Certifying the spin gap of a C₁₂H₁₂ non-Kekulé diradical with one square in the Hubbard model

The molecule is C₁₂H₁₂, with the SMILES [CH2]C(=C)C(=C)C=C1C(=C)C=C1[CH2]. Its 12 carbons, numbered in that order, have one π orbital each, and the 12 bonds are 1–2–3, 4–5, 6–7–8–9, 10–11–12, 2–4, 4–6, 7–11 and 8–10. The Hamiltonian is H = −t Σ hᵢⱼ + U Σ nᵢ↑nᵢ↓, where hᵢⱼ = Σσ (c†ᵢσ cⱼσ + h.c.) hops along a bond. Here t = 1 and U = 4, so energies are in units of t.

For 12 π electrons in this finite lattice model, E(S) is the lowest energy with total spin S. Which spin lies lowest, and by how much?

Bounds are rounded outwards (lower ones down, upper ones up). Gaps and ratios come from the rounded numbers.

The Hückel levels are ±2.386, ±1.972, ±1.091, ±1, ±0.477 and 0 (twice), so 12 free electrons leave an open shell, with two in the two orbitals at 0. That level is spanned by |1⟩ − |3⟩ and |9⟩ − |10⟩ + |12⟩, which share no atom. Atoms 1, 3, 4, 7, 9, 10 and 12 form one sublattice, against five in the other, so Lieb's theorem gives S = 1, but not the size of the gap. The table has the first four of the seven possible spins.

S | multiplets | free electrons | E(S) ≤ (Lanczos vector)
0 | 226,512 | −13.85 | −6.4058
1 | 382,239 | −13.85 | −6.4234
2 | 196,625 | −12.90 | −6.0371
3 | 44,044 | −10.90 | −5.1200

The trial states suggest Δ = E(0) − E(1) ≈ 0.0176, but a positive lower bound on Δ needs a lower bound on E(0) above −6.4234. We minimize ⟨H⟩ over moments for which ⟨A†B⟩ is a positive semidefinite matrix, and verify the dual solution in interval arithmetic. The sector enters as ⟨A†Z⟩ = 0 for Z = Σnᵢ − 12 and the total Sᶻ − S and S⁺, which annihilate a multiplet's top state. Moments are averaged over particle–hole conjugation and the four permutations of the atoms that preserve H. Rung 0 draws A and B from 1, cᵢσ, nᵢ, nᵢ↑nᵢ↓, cᵢ↑cᵢ↓ and the spins Sᵢ, and each later rung adds a family, all together with adjoints, spin-rotated images and i ↔ j.

rung | added | moments | seconds | E(0) ≥ | E(1) ≥ | Δ ≥ | Δ ≤
0 | – | 190 and 335 | 0.3 | −13.8526 | −13.8526 | −7.4292 | 7.4468
1 | nᵢ↓cᵢ↑ on the 12 atoms | 246 and 452 | 0.4 | −7.6009 | −7.3787 | −1.1775 | 0.9729
2 | Sᶻᵢcⱼ↑ + S⁻ᵢcⱼ↓ on the 12 bonds | 429 and 852 | 1.2 | −6.9028 | −6.7903 | −0.4794 | 0.3845
3 | Sᶻᵢcₖ↑ + S⁻ᵢcₖ↓ on the 15 pairs i, k two bonds apart | 826 and 1688 | 4.7 | −6.6332 | −6.6045 | −0.2098 | 0.1987
4 | nᵢcⱼ↑ on the 12 bonds | 1207 and 2506 | 14 | −6.6208 | −6.5921 | −0.1974 | 0.1863
5 | c†ᵢσ cⱼσ′ and cᵢσ cⱼσ′ on the 12 bonds | 1396 and 2929 | 22 | −6.6163 | −6.5873 | −0.1929 | 0.1815
6 | c†ⱼ↓cᵢ↑cᵢ↓ on the 12 bonds | 1855 and 3891 | 42 | −6.5873 | −6.5586 | −0.1639 | 0.1528

No rung proves Δ > 0: the last leaves 0.1815 between the bounds on E(0), which is 10 times the expected gap. The differences of each rung's two lower bounds, −0.2222, −0.1125, −0.0287, −0.0287, −0.0290 and −0.0287 from rung 1 on, are only estimates, and rungs 1, 2, 3, 4, 5 and 6 have the sign opposite to the trial states'.

Fixing Sᶻ = 0 alone could never prove this order, since the triplet has such a component too. At rung 3 the bound with no condition on the spin is −6.6469, against −6.6332 for S = 0.

Some uncertified moments at rung 6, beside the symmetry-averaged trial states', are:

moment | S = 0, optimum | S = 0, trial | S = 1, optimum | S = 1, trial
⟨Sᶻ₁⟩ | 0.000 | 0.000 | 0.299 | 0.314
⟨Sᶻ₂⟩ | 0.000 | 0.000 | −0.104 | −0.118
⟨Sᶻ₄⟩ | 0.000 | 0.000 | 0.051 | 0.073
⟨Sᶻ₅⟩ | 0.000 | 0.000 | −0.035 | −0.110
⟨Sᶻ₆⟩ | 0.000 | 0.000 | −0.054 | −0.094
⟨Sᶻ₇⟩ | 0.000 | 0.000 | 0.076 | 0.100
⟨Sᶻ₈⟩ | 0.000 | 0.000 | −0.081 | −0.108
⟨Sᶻ₉⟩ | 0.000 | 0.000 | 0.205 | 0.239
⟨h₁₂⟩ | 0.991 | 1.001 | 0.990 | 0.998
⟨h₂₄⟩ | 0.653 | 0.580 | 0.648 | 0.611
⟨h₄₅⟩ | 1.157 | 1.240 | 1.141 | 1.205
⟨h₄₆⟩ | 0.780 | 0.694 | 0.796 | 0.723
⟨h₆₇⟩ | 1.164 | 1.192 | 1.150 | 1.173
⟨h₇₈⟩ | 0.640 | 0.582 | 0.639 | 0.593
⟨h₈₉⟩ | 1.103 | 1.124 | 1.101 | 1.124
⟨h₈,₁₀⟩ | 0.813 | 0.799 | 0.803 | 0.793
electrons per orbital at −1.000 | 1.702 | 1.681 | 1.689 | 1.682
electrons per orbital at −0.477 | 1.540 | 1.572 | 1.524 | 1.545
electrons per orbital at 0.000 | 1.000 | 1.000 | 1.000 | 1.000
electrons per orbital at 0.477 | 0.460 | 0.428 | 0.476 | 0.455

For other values of U the first rungs give these lower bounds on Δ.

U | E(1) ≤ | E(0) ≤ | difference | rung 1 | rung 2 | rung 3 | rung 4
1 | −11.311 | −11.309 | 0.002 | −0.341 | −0.139 | −0.066 | −0.060
2 | −9.261 | −9.253 | 0.008 | −0.703 | −0.291 | −0.138 | −0.128
8 | −3.720 | −3.703 | 0.017 | −1.266 | −0.471 | −0.167 | −0.159
16 | −1.951 | −1.940 | 0.011 | −0.879 | −0.295 | −0.076 | −0.073